Four spin-½ fermions in a triple well, in one dimension

Four spin-½ fermions (ħ = m = 1) move in the continuum on the whole line, in the potential v(x) = −4/cosh²((x + 2.5)/0.75) − 4/cosh²(x/0.75) − 4.5/cosh²((x − 2.5)/0.75). They have the softened dipolar repulsion w(r) = 2/(r² + 0.5625)^(3/2). E is the lowest singlet, and E′ the lowest triplet.

Bounds, including those on v, orbital energies and Onsager's cost, are rounded outwards (lower ones down, upper ones up). Gaps come from the printed numbers.

Cutting the line at ±17 with Neumann conditions can only lower E, and v ≥ −0.001 outside. With one, two, three or four particles out there, their repulsion dropped and the rest bounded as below, the energy is at least −7.740 − 0.001 = −7.741, −5.524 − 2 × 0.001 = −5.526, −2.952 − 3 × 0.001 = −2.955 or −4 × 0.001 = −0.004. So a lower bound for |x| < 17 holds on the whole line, up to −7.741.

Inside the cuts, orbitals 1 to 6 have energies of at least −2.952, −2.646, −2.497, −0.864, −0.489, −0.042. Dropping w gives E ≥ −2 × 2.952 − 2 × 2.646 = −11.196.

Onsager: w is positive definite, so the four particles with countercharges 0.7, 0.7 and 0.8 at −2.5, 0 and 2.5 have energy ≥ 0, self-terms included. In place of their repulsion, v gains 0.7w(|x + 2.5|) + 0.7w(|x|) + 0.8w(|x − 2.5|), at a cost of ½(4 + 0.7² + 0.7² + 0.8²)w(0) + 1.05w(2.5) + 0.56w(5) ≤ 13.449. The new levels inside the cuts give E ≥ −2 × 0.431 − 2 × 0.307 − 13.449 = −14.925, worse than dropping w.

A preliminary trial state gives E ≤ −7.74. Bazley's inequality w ≥ P[P(w + c)⁻¹P]⁻¹P − c holds for any projection P and shift c > 0. If P keeps the orbital products with energy under the cutoff −7.74 + 6c, all others stay at or above −7.74, and a finite matrix gives the bound. Projected singly, the pairs in the orbitals (1,1,2,2), even or odd under exchange, would trade means for harmonic means:
pair | number | ⟨w⟩ | 1/⟨1/(w + 0.05)⟩ − 0.05
(1,1) even | 1 | 2.715 | 1.069
(1,2) odd | 3 | 0.259 − 0.142 ≈ 0.117 | 0.056
(1,2) even | 1 | 0.259 + 0.142 ≈ 0.401 | 0.064
(2,2) even | 1 | 1.487 | 0.243
First order is about −11.196 + 2.715 + 3 × 0.117 + 0.401 + 1.487 ≈ −6.242. The cutoff −7.44 keeps 108 singlets and gives −8.580. The best trial state's main configurations in the first eight orbitals have these uncertified weights.
orbitals | energy | in that matrix's lowest state | in the best trial state
(1,1,2,2) | −2 × 2.952 − 2 × 2.646 = −11.196 | 0.5307 | 0.4366
(1,1,3,3) | −2 × 2.952 − 2 × 2.497 = −10.898 | 0.3423 | 0.2586
(1,1,2,3) | −2 × 2.952 − 2.646 − 2.497 = −11.047 | 0.0815 | 0.0771
(1,2,2,3) | −2.952 − 2 × 2.646 − 2.497 = −10.741 | 0.0066 | 0.0348
(1,2,2,6) | −2.952 − 2 × 2.646 − 0.042 = −8.286 | 0.0046 | 0.0323
(1,3,3,6) | −2.952 − 2 × 2.497 − 0.042 = −7.988 | 0.0031 | 0.0215
(1,2,3,3) | −2.952 − 2.646 − 2 × 2.497 = −10.592 | 0.0091 | 0.0076
all others | – | 0.0221 | 0.1315

Rayleigh–Ritz with walls at ±17 gives upper bounds, and gaps are relative to w's effect, 3.23.
c | cutoff | Neumann states | lower | upper | gap | time
0.05 | −7.44 | 108 | −8.58 | −7.76 | 25% | 70 ms
0.3 | −5.94 | 292 | −8.25 | −7.92 | 10% | 0.14 s
0.5 | −4.74 | 989 | −8.15 | −7.97 | 5.6% | 0.64 s
At the fixed cutoff −5.94, c = 0.015 gives −8.43, c = 0.15 gives −8.31, c = 0.3 gives −8.25 and c = 0.33 gives −8.24. Altogether −8.15 ≤ E ≤ −7.97.

The same method encloses the other state.
state | bound without w (inside the cuts) | main orbitals and weight | lower | upper | minus E
lowest triplet | −11.047 | (1,1,2,3), 81% | −8.14 | −7.95 | [−0.17, 0.20]

Other repulsions give:
w | E | E′ − E (≥ 0 by Lieb–Mattis)
0.2/(r² + 0.5625)^(3/2) | [−10.778, −10.762] | [0.053, 0.084]
0.5/(r² + 0.5625)^(3/2) | [−10.269, −10.215] | [0, 0.088]
1/(r² + 0.5625)^(3/2) | [−9.50, −9.38] | [0, 0.15]
3/(r² + 0.5625)^(3/2) | [−7.596, −7.502] | [0, 0.094]